Anharmonic zero-point energy of NO₂

In dimensionless normal coordinates q ∈ ℝ³, without rotational and Coriolis terms, model NO₂ by H = Σωᵢ(pᵢ² + qᵢ²)/2 + V₃ + V₄ + 0.08Σqᵢ⁶, with pᵢ = −i∂ᵢ. In cm⁻¹, ω₁ = 1697 (N–O stretch), ω₂ = 1394 (N–O stretch) and ω₃ = 768 (bend), and

V₃ = −283q₁²q₂ − 48q₂³ − 41q₂²q₃ − 11q₃³,
V₄ = 6.3q₁⁴ + 28q₁²q₂² − 13q₁²q₃² + 1.5q₂⁴ − 4.7q₂²q₃² + 0.2q₃⁴.

These are the leading terms, rounded, of a fit to B3LYP/def2-TZVPP gradients, and the sextic wall is added by hand. Bound the lowest eigenvalue E. All claims are about this model, not about experiment.

Bounds, including any figure marked "at least", are rounded outwards (lower ones down, upper ones up), and the threshold for t is rounded up. Widths and percentages come from the printed numbers.

The wall is needed. Without it, the potential along q = t(0, 1, 1) is 1081t² − 100t³ − 3t⁴, negative beyond t = 8.60, so a wave packet moved out there has arbitrarily low energy.

The harmonic ground state has energy 1929.5, plus ¾(6.3 + 1.5 + 0.2) + ¼(28 − 13 − 4.7) = 8.575 from V₄ and 0.45 from the wall. So E ≤ 1938.525. At second order, V₃'s mean slopes lower this by 213.5²/2788 + 37²/1536 = 17.24, and its three-quantum states by 4.75 (4.18 from q₁²q₂). The result, 1916.54, is no bound.

For polynomials Wᵢ(q), ‖(∂ᵢ + Wᵢ)ψ‖² ≥ 0 says that pᵢ² ≥ ∂ᵢWᵢ − Wᵢ². So E ≥ L if the potential plus Σωᵢ(∂ᵢWᵢ − Wᵢ²)/2 − L is a sum of squares. A semidefinite program finds W and Gram matrices of sizes 13 and 7, which are then made exact and checked. The slack is the distance from L to the best upper bound, 1916.72, relative to the 21.8 by which the harmonic state lies above that.

terms in Wᵢ | coefficients | L | slack | time
linear | 7 | 1246.7 | 3070% | 100 ms
linear, and qᵢ², qᵢ³ | 12 | 1689.4 | 1040% | 90 ms
any quadratic (without qᵢ³) | 17 | 1868.2 | 223% | 100 ms
cubic in qᵢ and one other mode | 30 | 1915.1 | 7.4% | 100 ms
any cubic | 33 | 1915.1 | 7.4% | 100 ms

Ritz's method gives E ≤ 1921.47 with up to 2 quanta (10 states), 1916.75 with up to 4 quanta (35 states) and 1916.72 with up to 6 quanta (84 states). Up to 14 quanta change none of these digits.

The last certificate's largest terms are

W₁ ≈ 0.999q₁ − 0.123q₁q₂ + 0.005q₁q₃ + 0.002q₁³ − 0.002q₁q₃²
W₂ ≈ 0.997q₂ − 0.11 − 0.052q₁² − 0.034q₂² − 0.018q₂q₃
W₃ ≈ 0.996q₃ − 0.026 − 0.021q₂² − 0.014q₃² − 0.013q₁²q₃

To first order, −283q₁²q₂ calls for 2·(−283)/4788 = −0.12 as the coefficient of q₁q₂ in W₁; the optimum has −0.12. The dual program is a relaxation: it minimizes the energy over moments of q that obey just these inequalities. The next table gives the fall in L when one Wᵢ alone is kept linear, and uncertified moments for linear W / cubic W / the best Ritz state.

mode | loss | ⟨q⟩ | ⟨q²⟩ | ⟨q⁴⟩
1 (1697) | 190 | 0 | 0.839 / 0.512 / 0.511 | 25.99 / 0.64 / 0.79
2 (1394) | 81 | 0.067 / 0.155 / 0.154 | 0.732 / 0.533 / 0.531 | 19.81 / 0.78 / 0.86
3 (768) | 13 | 0.072 / 0.051 / 0.051 | 0.951 / 0.510 / 0.509 | 34.61 / 0.78 / 0.78

Of the first row's slack, the second row (one-mode terms) removes 66%, and the fourth (those and pairs of modes) 99.76%. For this model of NO₂, 1915.1 ≤ E ≤ 1916.72, a width of 0.085% of E. The harmonic value 1929.5 is too high by at least 12, and the second-order one is not excluded. With the wall raised from 0.08, the same methods give [1916.4, 1917.8] (width 1.4) at 0.24 and [1918.8, 1921.2] (width 2.4) at 0.8.

Gaps and ratios use the printed bounds unless stated. Intermediate decimals and uncertified values are each rounded from full precision, but the second-order result uses the printed terms. The final lower bound is the row 'any cubic', and needs its whole certificate, not just the terms printed.